Three strictly correlated electrons in a row of two Gaussian dots

On a continuous line, the density ρ is a sum of normalized peaks, with weights 1.25 for exp(−0.5x²) and 1.75 for exp(−0.25(x − 4)²). Pairs at distance d repel with w = 1/d. V is the least mean repulsion of any plan, a joint distribution of the three positions with density ρ.

Bounds on the repulsion are rounded outwards (lower ones down, upper ones up), but the terms of a sum to the nearest. Gaps come from the printed numbers.

Let N(x) be the mean number to the left of x. For falling, convex w, Seidl's plan is optimal (Colombo, De Pascale and Di Marino): draw t uniformly from (0, 1), and put the electrons where N(x) = t, t + 1 and t + 2. It keeps the count in every interval as steady as whole numbers allow. Here the electrons' territories meet at x = 0.79 and 3.75.

To bound its energy, cut t into K equal slices. Since w is convex, a pair's mean repulsion in a slice is at least w at its mean distance (Jensen), and at most the chord of w there, drawn across all distances that the positions' ranges allow (w at the least, if they are unbounded). For K = 5, with the chords from unrounded positions:
t | ranges of the positions | mean positions | repulsion ≥ | ≤
0 to 0.2 | −∞ to −1.00, 0.79 to 1.38, 3.75 to 4.15 | −1.52, 1.06, 3.95 | 0.3876 + 0.1828 + 0.3460 ≥ 0.916 | 1.130
0.2 to 0.4 | −1.00 to −0.47, 1.38 to 2.16, 4.15 to 4.57 | −0.716, 1.763, 4.360 | 0.4034 + 0.1970 + 0.3851 ≥ 0.985 | 1.039
0.4 to 0.6 | −0.47 to −0.06, 2.16 to 2.82, 4.57 to 5.05 | −0.260, 2.507, 4.804 | 0.3614 + 0.1975 + 0.4354 ≥ 0.994 | 1.038
0.6 to 0.8 | −0.06 to 0.34, 2.82 to 3.32, 5.05 to 5.70 | 0.140, 3.077, 5.353 | 0.3405 + 0.1918 + 0.4394 ≥ 0.971 | 1.011
0.8 to 1 | 0.34 to 0.79, 3.32 to 3.75, 5.70 to ∞ | 0.56, 3.53, 6.39 | 0.3367 + 0.1715 + 0.3497 ≥ 0.857 | 1.058

Averaging over the slices, with the last upper bound standing for V in gap/V:
K | V ≥ | V ≤ | gap/V | time
1 | 0.938 | no bound | – | <0.01 s
2 | 0.940 | 1.667 | 77% | <0.01 s
5 | 0.9446 | 1.0552 | 12% | 0.01 s
20 | 0.9476 | 0.9578 | 1.1% | 0.06 s
100 | 0.94810 | 0.94902 | 0.097% | 0.2 s
500 | 0.948156 | 0.948265 | 0.011% | 1 s

The dual certificate is the Kantorovich potential u, whose slope at x is the leftward force from the other electrons when one is at x. With u(−∞) = 0, uncertified and from unrounded positions:
x | ρ | N(x) | the others | u′ | u
−2 | 0.068 | 0.028 | 0.9, 3.8 | 0.152 | 0.531
−1 | 0.30 | 0.199 | 1.4, 4.1 | 0.216 | 0.721
0 | 0.51 | 0.629 | 2.9, 5.1 | 0.157 | 0.908
1 | 0.35 | 1.081 | −1.5, 3.9 | −0.040 | 1.021
2 | 0.25 | 1.359 | −0.6, 4.5 | 0.010 | 0.988
3 | 0.39 | 1.668 | 0.1, 5.2 | 0.082 | 1.044
4 | 0.49 | 2.125 | −1.3, 1.1 | −0.157 | 1.038
5 | 0.38 | 2.580 | −0.1, 2.8 | −0.238 | 0.837
6 | 0.18 | 2.862 | 0.5, 3.5 | −0.187 | 0.616
7 | 0.052 | 2.970 | 0.7, 3.7 | −0.116 | 0.467

Moving the peaks, with their shapes fixed (K = 200):
centres | V ≥ | V ≤
0, 2 | 1.46674 | 1.46722
0, 3 | 1.15640 | 1.15681
0, 6 | 0.73910 | 0.73944
0, 8 | 0.64437 | 0.64472